Casimir bounds for Fe₁₂Mn₂ as a gyroelongated hexagonal bipyramid

Sites 1…12 are Fe³⁺ (s = 5/2); sites 13, 14 are Mn³⁺ (s = 2). H = Σ J Sᵢ·Sⱼ over 36 bonds (model values, cm⁻¹):
J = 20 on the path 1–2–…–12, 1–6, 1–7, 1–8, 1–13, 2–8, 2–9, 2–13, 3–9, 3–10, 3–13, 4–10, 4–11, 4–13, 5–11, 5–12, 5–13, 6–12, 6–13, 7–12, 7–14, 8–14, 9–14, 10–14, 11–14, 12–14
Bound E₀, the lowest of its 5.4×10¹⁰ energies, by splitting H into solvable pieces.

Bounds are rounded outwards (lower ones down, upper ones up). Gaps, the slack and its shares come from the printed numbers.

If H is a sum of pieces, E₀ is at least the sum of their lowest eigenvalues. S(A) sums the spins on the sites A, so S(A)² = Σ s(s+1) + 2Σ Sᵢ·Sⱼ. Two such spins of sizes a and b, coupled to c (written a ⊗ b → c), have S(A)·S(B) = [c(c+1) − a(a+1) − b(b+1)]/2. Images are under the 24 symmetries generated by (1 2)(3 6)(4 5)(7 9)(10 12), (1 6 5 4 3 2)(7 12 11 10 9 8) and (1 7 6 12 5 11 4 10 3 9 2 8)(13 14).

Minimizing each bond, E₀ ≥ −24×20×(5/2)×(5/2 + 1) − 12×20×2×(5/2 + 1) = −5880. That would need S₁₃·S(1…6) = −6×7 = −42, below its minimum −32.

A star is a site with some of its neighbours. A linear program shares the couplings among stars:
  10 S₁₃·S(1…6) ≥ −10×2×(15 + 1) = −320; likewise S₁₄·S(7…12)
  10 S₁·S(2,6,7,8,13) ≥ −10×(5/2)×(12 + 1) = −325 [12 images]
Pairs in several pieces get their full J: 2×10 = 20 on 1–2, 1–7, 1–13 (and pairs equivalent by symmetry). So E₀ ≥ −2×320 − 12×325 = −4540. No weights do better: ⟨Sᵢ·Sⱼ⟩ = −6.25 on 1–2; −22/3 on 1–7; −16/3 on 1–13 (and images) obeys all such inequalities at this energy. But it makes S(1,2,8)² = 26.25 + 2×(−6.25 − 2×22/3) = −187/12, below its minimum 0.75.

Adding triangles:
  5 S(1,2,8)² ≥ 5×(1/2)×(3/2) = 3.75 [12 images]
  5 S(1,2,13)² ≥ 0 [12 images]
Pairs in several pieces get their full J: 2×10 = 20 on 1–2, 1–7, 1–13 (and pairs equivalent by symmetry). Subtract the squares' s(s+1) terms, 300×8.75 + 60×6 = 2985. So E₀ ≥ 12×3.75 − 2985 = −2940. Bicliques such as S(1,2)·S(8,13) gain nothing.

S(A)², S(B)² and S(A)·S(B) commute, so mixed pieces are solvable too, bonded or not:
  (22/5) S₁₃·S(1…6) + (23/40) S(1…6)² is least at 2 ⊗ 7 → 5: (22/5)×(−16) + (23/40)×56 = −191/5 [2 images]
  (13/2) S₁·S(2,6,7,8,13) + (11/8) S(2,6,7,8,13)² is least at 5/2 ⊗ 5 → 5/2: (13/2)×(−15) + (11/8)×30 = −225/4 [12 images]
  −(1/4) S₁·S(3,4,5,9,13) + (3/40) S(3,4,5,9,13)² is least at 5/2 ⊗ 4 → 13/2: −(1/4)×10 + (3/40)×20 = −1 [24 images]
  −(1/5) S(1,2,8)·S(3,4,10) + (1/10) S(1,2,8)² + (1/10) S(3,4,10)² is least at 1/2 ⊗ 1/2 → 1: −(1/5)×(1/4) + (1/10)×(3/4) + (1/10)×(3/4) = 1/10 [12 images]
  −(11/10) S(1,2,13)·S(7,12,14) + (1/2) S(1,2,13)² + (1/2) S(7,12,14)² is least at 0 ⊗ 0 → 0: −(11/10)×0 + (1/2)×0 + (1/2)×0 = 0 [12 images]
  −(7/5) S(1,7)·S(5,9,13,14) + (13/20) S(1,7)² + (11/20) S(5,9,13,14)² is least at 0 ⊗ 0 → 0: −(7/5)×0 + (13/20)×0 + (11/20)×0 = 0 [12 images]
  −(1/10) S₁₃·S(1,7,8,9,10) + (1/40) S(1,7,8,9,10)² is least at 2 ⊗ 7/2 → 11/2: −(1/10)×7 + (1/40)×(63/4) = −49/160 [24 images]
  (1/20) S₁·S₄ ≥ −(1/20)×(5/2)×(5/2 + 1) = −7/16; likewise S₂·S₅, S₃·S₆, S₇·S₁₀, S₈·S₁₁ and S₉·S₁₂
Pairs in several pieces get their full J: 2×13/2 + 11/4 + 23/20 + 2×1 + 2×1/5 + 4×3/20 + 6×1/20 − 1/5 = 20 on 1–2; 11/4 + 23/20 + 2×3/20 + 4×1/20 − 3×1/5 − 4×1/4 − 2×7/5 = 0 on 1–3; 23/20 + 5×1/20 − 2×1/5 − 4×1/4 = 0 on 1–4; 2×13/2 + 2×11/4 + 13/10 + 4×1/5 + 2×3/20 + 4×1/20 − 11/10 = 20 on 1–7; 2×11/4 + 2×3/20 + 2×1/20 − 2×1/5 − 2×1/4 − 2×11/10 − 2×7/5 = 0 on 1–9; 11/10 + 2×3/20 + 2×1/20 − 2×1/5 − 11/10 = 0 on 1–10; 13/2 + 22/5 + 2×11/4 + 2×11/10 + 4×1 + 6×3/20 − 2×1/10 − 2×1/4 − 2×7/5 = 20 on 1–13; 2×11/4 + 2×11/10 + 2×3/20 − 8×1/10 − 4×11/10 − 2×7/5 = 0 on 1–14; 12×11/10 − 12×11/10 = 0 on 13–14 (and pairs equivalent by symmetry). Subtract the squares' s(s+1) terms, (87/2)×6 + (1431/10)×(35/4) = 12105/8. So E₀ ≥ −2×191/5 − 12×225/4 − 24×1 + 12×1/10 − 24×49/160 − 6×7/16 − 12105/8 = −22973/10.

Any state's mean energy bounds E₀ from above. A collinear state with 2, 4, 6, 7, 9, 11 down frustrates 1–8, 1–13, 2–9, 3–10, 3–13, 4–11, 5–12, 5–13, 6–7, 8–14, 10–14, 12–14 and gives −18×125 − 6×100 + 6×100 + 6×125 = −1500. In a coupled state Sᵢ acts as gᵢS(A) (projection theorem), with g = 1 at first. Joining A to B adds the energy K times the product S(A)·S(B), where K = Σ J gᵢgⱼ over the bonds between them:
  Align S(1,3,5) to 15/2: g = 1/3.
  Align S(2,4,6) to 15/2: g = 1/3.
  Align S(7,9,11) to 15/2: g = 1/3.
  Align S(8,10,12) to 15/2: g = 1/3.
  S(1,3,5) with S(2,4,6), 15/2 ⊗ 15/2 → 6: product (42 − 63.75 − 63.75)/2 = −42.75, K = 6×20×(1/3)×(1/3) = 40/3, energy −570; g scales by 1/2 and 1/2.
  S(1…6) with S₁₃, 6 ⊗ 2 → 4: product (20 − 42 − 6)/2 = −14, K = 6×20×(1/6) = 20, energy −280; g scales by (42 − 14)/20 = 7/5 and −2/5.
  S(1…6,13) with S₁₄, 4 ⊗ 2 → 6: product (42 − 20 − 6)/2 = 8, K = 0, energy 0; g scales by (20 + 8)/42 = 2/3 and 1/3.
  S(1…6,13,14) with S(8,10,12), 6 ⊗ 15/2 → 15/2: product (63.75 − 42 − 63.75)/2 = −21, K = 6×20×(7/45)×(1/3) + 3×20×(1/3)×(1/3) = 116/9, energy −812/3; g scales by (42 − 21)/63.75 = 28/85 and 57/85.
  S(1…6,8,10,12,13,14) with S(7,9,11), 15/2 ⊗ 15/2 → 0: product (0 − 63.75 − 63.75)/2 = −63.75, K = 6×20×(196/3825)×(1/3) + 6×20×(19/85)×(1/3) + 3×20×(28/255)×(1/3) = 10088/765, energy −2522/3.
So E₀ ≤ −570 − 280 − 812/3 − 2522/3 = −5884/3, with S = 0.

method | certified E₀ | relative gap to −2044.2
36 bonds | ≥ −5880.0 | 188%
+ 426 stars | ≥ −4540.0 | 122%
+ 24 triangles | ≥ −2940.0 | 44%
+ 36 bicliques | ≥ −2940.0 | 44%
104 pieces as above | ≥ −2297.3 | 12%
best mixed pieces found on pairs, ≤ 6 connected sites, stars or bicliques (0.1 s) | ≥ −2283.0 | 12%
SDP, ⟨O†O⟩ ≥ 0 for O linear in the spins (9 moments, <0.1 s) | ≥ −2460.1 | 20%
SDP, O quadratic (231 moments, 0.2 s) | ≥ −2135.3 | 4.5%
collinear | ≤ −1500.0 | 27%
coupled | ≤ −1961.3 | 4.1%
matrix-product state (80 multiplets kept, S = 0, 5 s) | ≤ −2044.2 | 0

Uncertified ⟨Sᵢ·Sⱼ⟩, averaged over images, in the matrix-product state (coupled state in brackets): −5.01 (−4.75) on 1–2, −1.43 (−1.09) on 1–7, −2.08 (−2.33) on 1–13. The last split's slack, −2044.2 + 2297.3 = 253.1, divides among its pieces by how far their means in that state (from unrounded correlations) exceed their minima:
piece | mean | minimum | share with images
−1.4 S(1,7)·S(5,9,13,14) + 0.65 S(1,7)² + 0.55 S(5,9,13,14)² | 6.7 | 0 | 32%
−1.1 S(1,2,13)·S(7,12,14) + 0.5 S(1,2,13)² + 0.5 S(7,12,14)² | 5.1 | 0 | 24%
6.5 S₁·S(2,6,7,8,13) + 1.375 S(2,6,7,8,13)² | −51.5 | −56.25 | 23%
−0.25 S₁·S(3,4,5,9,13) + 0.075 S(3,4,5,9,13)² | 0.1 | −1 | 10%
−0.2 S(1,2,8)·S(3,4,10) + 0.1 S(1,2,8)² + 0.1 S(3,4,10)² | 1.1 | 0.1 | 5%
−0.1 S₁₃·S(1,7,8,9,10) + 0.025 S(1,7,8,9,10)² | 0.02 | −49/160 | 3%
4.4 S₁₃·S(1…6) + 0.575 S(1…6)² | −34.7 | −38.2 | 3%
0.05 S₁·S₄ | −0.2 | −0.4375 | 1%
Rounding makes the shares total 101%.